Anticommuting sets for a cluster–Ising model on a star with four arms

Each site has a spin ½ with Pauli matrices X, Y, Z, and a string is a product of these. Enclose the lowest eigenvalue E₀ of
  (a) H = −X₁Z₂Z₃Z₄Z₅ − Z₁X₂ − Z₁X₃ − Z₁X₄ − Z₁X₅ + 2X₁X₂ + 2X₁X₃ + 2X₁X₄ + 2X₁X₅
  (b) H = −2X₁Z₂Z₃Z₄Z₅ − 3Z₁X₂ − 3Z₁X₃ − 3Z₁X₄ − 3Z₁X₅ − 2X₁X₂ − 2X₁X₃ − 2X₁X₄ − 2X₁X₅
  (c) H = −X₁Z₂Z₃Z₄Z₅ − 2Z₁X₂ − 2Z₁X₃ − 2Z₁X₄ − 2Z₁X₅ + 4X₁X₂ + 4X₁X₃ + 4X₁X₄ + 4X₁X₅

Bounds are rounded outwards (lower ones down, upper ones up). Percentages come from the rounded numbers as printed.

(a) Giving each term its own lowest eigenvalue, E₀ ≥ −13. These terms anticommute:
  X₁Z₂Z₃Z₄Z₅ with X₁X₂, X₁X₃, X₁X₄, X₁X₅
  Z₁X₂ with X₁X₂, X₁X₃, X₁X₄, X₁X₅
  Z₁X₃ with X₁X₂, X₁X₃, X₁X₄, X₁X₅
  Z₁X₄ with X₁X₂, X₁X₃, X₁X₄, X₁X₅
  Z₁X₅ with X₁X₂, X₁X₃, X₁X₄, X₁X₅
A sum Σ aP of mutually anticommuting strings squares to Σ a², so it is at least −√(Σ a²). Splitting the terms into such groups,
  2X₁X₂ − Z₁X₂ ≥ −√(4 + 1) = −√5
  2X₁X₃ − Z₁X₃ ≥ −√(4 + 1) = −√5
  2X₁X₄ − Z₁X₄ ≥ −√(4 + 1) = −√5
  2X₁X₅ − Z₁X₅ ≥ −√(4 + 1) = −√5
  −X₁Z₂Z₃Z₄Z₅ ≥ −1
and E₀ ≥ −1 − 4√5 ≥ −9.9443.

Putting a = ⟨P⟩ gives Σ⟨P⟩² ≤ 1 on any such set. These inequalities can be added with weights, even where the sets overlap. The weighted sets
  4 × {Z₁X₂, X₁X₂}
  4 × {Z₁X₃, X₁X₃}
  1 × {Z₁X₄, X₁X₂}
  1 × {Z₁X₄, X₁X₃}
  2 × {Z₁X₄, X₁X₄}
  4 × {Z₁X₅, X₁X₅}
  3 × {X₁Z₂Z₃Z₄Z₅, X₁X₄}
  1 × {X₁Z₂Z₃Z₄Z₅, X₁X₅}
add up to 4⟨X₁Z₂Z₃Z₄Z₅⟩² + 4⟨Z₁X₂⟩² + 4⟨Z₁X₃⟩² + 4⟨Z₁X₄⟩² + 4⟨Z₁X₅⟩² + 5⟨X₁X₂⟩² + 5⟨X₁X₃⟩² + 5⟨X₁X₄⟩² + 5⟨X₁X₅⟩² ≤ 20. By Cauchy–Schwarz, with each squared coupling divided by its coefficient in that sum,
  ⟨H⟩² ≤ 20·(1/4 + 1/4 + 1/4 + 1/4 + 1/4 + 4/5 + 4/5 + 4/5 + 4/5) = 89,
so E₀ ≥ −√89 ≥ −9.4340.

For an upper bound, start from the state with Z₁X₂ = Z₁X₃ = Z₁X₄ = Z₁X₅ = X₁Z₂Z₃Z₄Z₅ = 1. With c = cos θ and s = sin θ, U = exp(iθG/2) has U†PU = cP + i·sPG if P anticommutes with G. Apply U for
  G = Y₁, c₁ = 3/5, s₁ = 4/5
Only products of the fixed strings have nonzero means in the starting state, so ⟨X₁Z₂Z₃Z₄Z₅⟩ = ⟨Z₁X₂⟩ = ⟨Z₁X₃⟩ = ⟨Z₁X₄⟩ = ⟨Z₁X₅⟩ = c₁ = 3/5, ⟨X₁X₂⟩ = ⟨X₁X₃⟩ = ⟨X₁X₄⟩ = ⟨X₁X₅⟩ = −s₁ = −4/5. This gives ⟨H⟩ = −3/5 − 3/5 − 3/5 − 3/5 − 3/5 + 2·(−4/5) + 2·(−4/5) + 2·(−4/5) + 2·(−4/5) = −47/5 = −9.4.

Hence −9.4340 ≤ E₀ ≤ −9.4, a gap of 0.36% of the trial energy's depth below the spectrum's mean (at 0). Numerically (uncertified) E₀ ≈ −9.43398, so the upper bound has all of the slack, but for rounding.

(b) Term by term, E₀ ≥ −22. Grouping the terms,
  −2X₁X₂ − 3Z₁X₂ ≥ −√(4 + 9) = −√13
  −2X₁X₃ − 3Z₁X₃ ≥ −√(4 + 9) = −√13
  −2X₁X₄ − 3Z₁X₄ ≥ −√(4 + 9) = −√13
  −2X₁X₅ − 3Z₁X₅ ≥ −√(4 + 9) = −√13
  −2X₁Z₂Z₃Z₄Z₅ ≥ −2
and E₀ ≥ −2 − 4√13 ≥ −16.4223.

The weighted sets
  6 × {Z₁X₂, X₁X₂}
  6 × {Z₁X₃, X₁X₃}
  1 × {Z₁X₄, X₁X₂}
  1 × {Z₁X₄, X₁X₃}
  4 × {Z₁X₄, X₁X₄}
  6 × {Z₁X₅, X₁X₅}
  3 × {X₁Z₂Z₃Z₄Z₅, X₁X₄}
  1 × {X₁Z₂Z₃Z₄Z₅, X₁X₅}
add up to 4⟨X₁Z₂Z₃Z₄Z₅⟩² + 6⟨Z₁X₂⟩² + 6⟨Z₁X₃⟩² + 6⟨Z₁X₄⟩² + 6⟨Z₁X₅⟩² + 7⟨X₁X₂⟩² + 7⟨X₁X₃⟩² + 7⟨X₁X₄⟩² + 7⟨X₁X₅⟩² ≤ 28. By Cauchy–Schwarz,
  ⟨H⟩² ≤ 28·(4/4 + 9/6 + 9/6 + 9/6 + 9/6 + 4/7 + 4/7 + 4/7 + 4/7) = 260,
so E₀ ≥ −2√65 ≥ −16.1246.

For an upper bound, start from the state with Z₁X₂ = Z₁X₃ = Z₁X₄ = Z₁X₅ = X₁Z₂Z₃Z₄Z₅ = 1. Apply U for
  G = Y₁, c₁ = 15/17, s₁ = −8/17
Then ⟨X₁Z₂Z₃Z₄Z₅⟩ = ⟨Z₁X₂⟩ = ⟨Z₁X₃⟩ = ⟨Z₁X₄⟩ = ⟨Z₁X₅⟩ = c₁ = 15/17, ⟨X₁X₂⟩ = ⟨X₁X₃⟩ = ⟨X₁X₄⟩ = ⟨X₁X₅⟩ = −s₁ = 8/17. This gives ⟨H⟩ = −2·(15/17) − 3·(15/17) − 3·(15/17) − 3·(15/17) − 3·(15/17) − 2·(8/17) − 2·(8/17) − 2·(8/17) − 2·(8/17) = −274/17 ≤ −16.1176.

Hence −16.1246 ≤ E₀ ≤ −16.1176, a gap of 0.043% of the trial energy's depth below the spectrum's mean (at 0). Numerically E₀ ≈ −16.12452, so the upper bound has all of the slack, but for rounding.

(c) Term by term, E₀ ≥ −25. Grouping the terms,
  4X₁X₂ − 2Z₁X₂ ≥ −√(16 + 4) = −2√5
  4X₁X₃ − 2Z₁X₃ ≥ −√(16 + 4) = −2√5
  4X₁X₄ − 2Z₁X₄ ≥ −√(16 + 4) = −2√5
  4X₁X₅ − 2Z₁X₅ ≥ −√(16 + 4) = −2√5
  −X₁Z₂Z₃Z₄Z₅ ≥ −1
and E₀ ≥ −1 − 8√5 ≥ −18.8886.

The weighted sets
  5 × {Z₁X₂, X₁X₂}
  5 × {Z₁X₃, X₁X₃}
  1 × {Z₁X₄, X₁X₂}
  1 × {Z₁X₄, X₁X₃}
  4 × {Z₁X₄, X₁X₄}
  5 × {Z₁X₅, X₁X₅}
  2 × {X₁Z₂Z₃Z₄Z₅, X₁X₄}
  1 × {X₁Z₂Z₃Z₄Z₅, X₁X₅}
add up to 3⟨X₁Z₂Z₃Z₄Z₅⟩² + 5⟨Z₁X₂⟩² + 5⟨Z₁X₃⟩² + 6⟨Z₁X₄⟩² + 5⟨Z₁X₅⟩² + 6⟨X₁X₂⟩² + 6⟨X₁X₃⟩² + 6⟨X₁X₄⟩² + 6⟨X₁X₅⟩² ≤ 24. By Cauchy–Schwarz,
  ⟨H⟩² ≤ 24·(1/3 + 4/5 + 4/5 + 4/6 + 4/5 + 16/6 + 16/6 + 16/6 + 16/6) = 1688/5,
so E₀ ≥ −18.3739.

For an upper bound, start from the state with Z₁X₂ = Z₁X₃ = Z₁X₄ = Z₁X₅ = X₁Z₂Z₃Z₄Z₅ = 1. Apply U for
  G = Y₁, c₁ = 3/5, s₁ = 4/5
Then ⟨X₁Z₂Z₃Z₄Z₅⟩ = ⟨Z₁X₂⟩ = ⟨Z₁X₃⟩ = ⟨Z₁X₄⟩ = ⟨Z₁X₅⟩ = c₁ = 3/5, ⟨X₁X₂⟩ = ⟨X₁X₃⟩ = ⟨X₁X₄⟩ = ⟨X₁X₅⟩ = −s₁ = −4/5. This gives ⟨H⟩ = −3/5 − 2·(3/5) − 2·(3/5) − 2·(3/5) − 2·(3/5) + 4·(−4/5) + 4·(−4/5) + 4·(−4/5) + 4·(−4/5) = −91/5 = −18.2.

Hence −18.3739 ≤ E₀ ≤ −18.2, a gap of 0.96% of the trial energy's depth below the spectrum's mean (at 0). Numerically E₀ ≈ −18.3576, so the upper bound has 91% of the slack. In the numerical ground state the sets have Σ⟨P⟩² ≈ 1.00, 1.00, 1.00, 1.00, 1.00, 1.00, 1.00, 1.00. Equality in the bound would need, among other things, ⟨Z₁X₂⟩ ≈ 0.52, ⟨Z₁X₃⟩ ≈ 0.52 and ⟨Z₁X₅⟩ ≈ 0.52, where that state has 0.49, 0.49 and 0.49.